Three-index conditions on a few orbitals: HNN with N1–N2 at 2.3 Å, (7e, 7o)

The model geometry is Cs, with these bond lengths in Å: N1–N2 1.17; N2–H 1.06. Angle: H–N2–N1 118°. From there N1–N2 is set to 2.3 Å, the pieces moving rigidly. H is the Coulomb Hamiltonian of 7 electrons in the 7 natural orbitals of a ²A′ CASSCF/cc-pVDZ solution, with 4 inner orbitals (4 a′) kept full. This finite model is defined by its integrals in double precision, and its lower bounds say nothing about the continuum.

Orbitals (Cs labels; main atomic weights):
1 (a′): σ(N2–H); N2 2p 56%, H 1s 38%
2 (a′): σ(N1–N2); N2 2p 50%, N1 2p 50%
3 (a″): π(N1–N2); N1 2p 50%, N2 2p 50%
4 (a′): N1 2p
5 (a″): π*(N1–N2); N2 2p 50%, N1 2p 50%
6 (a′): σ*(N1–N2); N1 2p 50%, N2 2p 49%
7 (a′): σ*(N2–H); H 1s 57%, N2 2p 31%

The determinant Φ with occupations |2221000⟩ and unpaired spins up lies at −108.9584 hartree. E is H's lowest doublet eigenvalue, in millihartree (mEh) from there, and −E will be called the correlation energy. On which orbitals must T1 and T2′ be imposed to mend the DQG lower bound?

Energy bounds are rounded outwards (lower ones down, upper ones up). The gaps and percentages that follow come from the printed numbers.

⟨H⟩ is linear in the one- and two-electron density matrices (the moments), so its minimum under conditions that every state obeys is a lower bound, here certified in interval arithmetic. The minimizing moments are called the optimum. With annihilators a, occupations n = a†a and their total N, ⟨B†B⟩ ≥ 0 for any linear combination B of monomials aa (D), a†a† (Q) or a†a (G). For aaa (T1) or a†aa (T2), the three-electron terms cancel in ⟨B†B + BB†⟩ ≥ 0. T2′ is ⟨B†B + CC†⟩ ≥ 0, where C is of type a†aa and B adds single annihilators to it. With S_z = S = 1/2, the sum rules are ⟨X(N↑ − 4)⟩ = ⟨X(N↓ − 3)⟩ = ⟨XS₊⟩ = 0 for X = 1 or a†a.

Full CI (404 ²A′ functions) gives a state Ψ with the leading weights |2221000⟩ 0.263, |2201200⟩ 0.171, |2211100⟩ 0.134, |2111110⟩ 0.117, |2021020⟩ 0.079, |2001220⟩ 0.064 and occupations 1.970, 1.386, 1.126, 1.000, 0.874, 0.615, 0.030. With such a weight, Φ may lie well above the Hartree–Fock determinant, which would make relative gaps look smaller. Ψ proves E ≤ −412.454 and is numerically exact, so a lower bound's gap to that is its own slack. DQG gives E ≥ −421.13 in 0.8 s, a gap of 8.676 mEh, or 2.1% of the correlation energy.

Restricted to k orbitals, T1 and T2′ are matrices with one row for each operator, or C(2k,3) + 2k C(2k,2) + 2k rows. The DQG optimum, with (uncertified) occupations 1.965, 1.438, 1.131, 1.000, 0.870, 0.562, 0.034, violates them by over 10⁻⁵ on 17 of the 21 pairs, 35 of the 35 triples and 35 of the 35 quadruples of orbitals. An eigenvalue is the least value of a condition's mean square over B with coefficients of norm 1. Each line below adds the conditions on one of the most violated sets to DQG, or on all sets of a size at once, as separate matrices.
orbitals | rows | lowest eigenvalue | E ≥ | DQG gap closed
{6,7} | 32 | −0.0032 | −421.10 | 0.3%
{4,7} | 32 | −0.0030 | −421.13 | 0%
{2,4,6} | 116 | −0.053 | −419.99 | 13%
{1,4,7} | 116 | −0.0074 | −420.40 | 8.4%
{3,4,5} | 116 | −0.0067 | −421.10 | 0.3%
{2,3,5,6} | 288 | −0.068 | −418.66 | 28%
{2,3,4,6} | 288 | −0.062 | −419.75 | 16%
{2,4,5,6} | 288 | −0.061 | −419.79 | 15%
{1,2,4,6} | 288 | −0.053 | −419.53 | 18%
all pairs | 672 | – | −421.06 | 0.8%
all triples | 4060 | – | −418.16 | 34%

Now grow the best of those quadruples, 2 [σ(N1–N2)], 3 [π(N1–N2)], 5 [π*(N1–N2)] and 6 [σ*(N1–N2)], by adding each time the orbital that exposes the lowest eigenvalue. The DQG optimum violates T1 on the set. Take B₁ = a₆↓a₆↑a₃↓ and B₂ = a₆↓a₅↑a₂↓ (braces are anticommutators).
rounded mean of | Ψ | DQG
{B₁†, B₁} = n₃↓n₆↑n₆↓ + (1−n₃↓)(1−n₆↑)(1−n₆↓) = 1 − n₃↓ − n₆↑ − n₆↓ + n₃↓n₆↑ + n₃↓n₆↓ + n₆↑n₆↓ | 0.375 | 0.442
{B₂†, B₂} = n₂↓n₅↑n₆↓ + (1−n₂↓)(1−n₅↑)(1−n₆↓) | 0.122 | 0.042
{B₁†, B₂} = [n₆↓ + (1−n₆↓)]a†₃↓a†₆↑a₅↑a₂↓ = a†₃↓a†₆↑a₅↑a₂↓ | −0.201 | −0.178
In the last column the cross term's size exceeds the Cauchy–Schwarz limit √(0.442×0.042) = 0.136. For B = B₁ + 2B₂, ⟨B†B + BB†⟩ = 0.442 + 4×0.042 − 4×0.178 = −0.102, against 0.059 in Ψ.
The DQG optimum violates T2′ on the set. Take B₁ = a†₃↓a₂↓a₂↑ and B₂ = a†₅↑a₆↑a₂↑.
rounded mean of | Ψ | DQG
{B₁†, B₁} = n₂↑n₂↓(1−n₃↓) + (1−n₂↑)(1−n₂↓)n₃↓ = n₃↓ + n₂↑n₂↓ − n₂↑n₃↓ − n₂↓n₃↓ | 0.375 | 0.443
{B₂†, B₂} = n₂↑(1−n₅↑)n₆↑ + (1−n₂↑)n₅↑(1−n₆↑) | 0.122 | 0.042
{B₁†, B₂} = [n₂↑ + (1−n₂↑)]a†₂↓a†₅↑a₆↑a₃↓ = a†₂↓a†₅↑a₆↑a₃↓ | −0.201 | −0.178
In the last column the cross term's size exceeds the Cauchy–Schwarz limit √(0.443×0.042) = 0.136. For B = B₁ + 2B₂, ⟨B†B + BB†⟩ = 0.443 + 4×0.042 − 4×0.178 = −0.101, against 0.059 in Ψ. With 288 rows on {2,3,5,6} (1.2 s), E ≥ −418.66: 28% of the DQG gap is closed.

Adding orbital 1, 4 or 7 would expose an eigenvalue of −0.012, −0.031 or −0.0095, so 4 [N1 2p] is next. The previous optimum violates T1 on the enlarged set. Take B₁ = a₆↓a₆↑a₄↑ and B₂ = a₆↑a₄↓a₂↑.
rounded mean of | Ψ | optimum
{B₁†, B₁} = n₄↑n₆↑n₆↓ + (1−n₄↑)(1−n₆↑)(1−n₆↓) = 1 − n₄↑ − n₆↑ − n₆↓ + n₄↑n₆↑ + n₄↑n₆↓ + n₆↑n₆↓ | 0.251 | 0.240
{B₂†, B₂} = n₂↑n₄↓n₆↑ + (1−n₂↑)(1−n₄↓)(1−n₆↑) | 0.116 | 0.099
{B₁†, B₂} = −[n₆↑ + (1−n₆↑)]a†₄↑a†₆↓a₄↓a₂↑ = −a†₄↑a†₆↓a₄↓a₂↑ | −0.165 | −0.168
In the last column the cross term's size exceeds the Cauchy–Schwarz limit √(0.240×0.099) = 0.154. For B = 2B₁ + 3B₂, ⟨B†B + BB†⟩ = 4×0.240 + 9×0.099 − 12×0.168 = −0.165, against 0.068 in Ψ.
The previous optimum violates T2′ on the enlarged set. Take B₁ = a†₄↑a₂↓a₂↑ and B₂ = a†₄↓a₆↓a₂↓.
rounded mean of | Ψ | optimum
{B₁†, B₁} = n₂↑n₂↓(1−n₄↑) + (1−n₂↑)(1−n₂↓)n₄↑ = n₄↑ + n₂↑n₂↓ − n₂↑n₄↑ − n₂↓n₄↑ | 0.251 | 0.240
{B₂†, B₂} = n₂↓(1−n₄↓)n₆↓ + (1−n₂↓)n₄↓(1−n₆↓) | 0.116 | 0.099
{B₁†, B₂} = −[n₂↓ + (1−n₂↓)]a†₂↑a†₄↓a₆↓a₄↑ = −a†₂↑a†₄↓a₆↓a₄↑ | −0.165 | −0.168
In the last column the cross term's size exceeds the Cauchy–Schwarz limit √(0.240×0.099) = 0.154. For B = 2B₁ + 3B₂, ⟨B†B + BB†⟩ = 4×0.240 + 9×0.099 − 12×0.168 = −0.165, against 0.068 in Ψ. With 580 rows on {2,3,4,5,6} (2.0 s), E ≥ −418.13: 35% of the DQG gap is closed.

Adding orbital 1 or 7 would expose an eigenvalue of −0.013 or −0.010, so 1 [σ(N2–H)] is next. The previous optimum violates T1 on the enlarged set. Take B₁ = a₆↓a₂↓a₁↑ and B₂ = a₆↓a₂↓a₂↑.
rounded mean of | Ψ | optimum
{B₁†, B₁} = n₁↑n₂↓n₆↓ + (1−n₁↑)(1−n₂↓)(1−n₆↓) = 1 − n₁↑ − n₂↓ − n₆↓ + n₁↑n₂↓ + n₁↑n₆↓ + n₂↓n₆↓ | 0.0434 | 0.0423
{B₂†, B₂} = n₂↑n₂↓n₆↓ + (1−n₂↑)(1−n₂↓)(1−n₆↓) | 0.0002 | 0.0001
{B₁†, B₂} = [n₂↓n₆↓ − (1−n₂↓)(1−n₆↓)]a†₁↑a₂↑ = −(1 − n₂↓ − n₆↓)a†₁↑a₂↑ | −0.0006 | −0.0079
In the last column the cross term's size exceeds the Cauchy–Schwarz limit √(0.0423×0.0001) = 0.0021. For B = B₁ + 4B₂, ⟨B†B + BB†⟩ = 0.0423 + 16×0.0001 − 8×0.0079 = −0.0193, against 0.0418 in Ψ.
The previous optimum violates T2′ on the enlarged set. For B = a†₁↑a₂↓a₁↓, {B†, B} = (1−n₁↑)n₁↓n₂↓ + n₁↑(1−n₁↓)(1−n₂↓) = n₁↑ − n₁↑n₁↓ − n₁↑n₂↓ + n₁↓n₂↓ has the mean 0.0015 in Ψ, but −0.0015 in that optimum. With 1,024 rows on {1,2,3,4,5,6} (2.8 s), E ≥ −417.05: 47% of the DQG gap is closed.

Orbital 7 [σ*(N2–H)] comes last. With 1,652 rows on {1,2,3,4,5,6,7} (7.9 s), E ≥ −412.808: 96% of the DQG gap is closed, and 0.354 mEh (0.086% of the correlation energy) is left.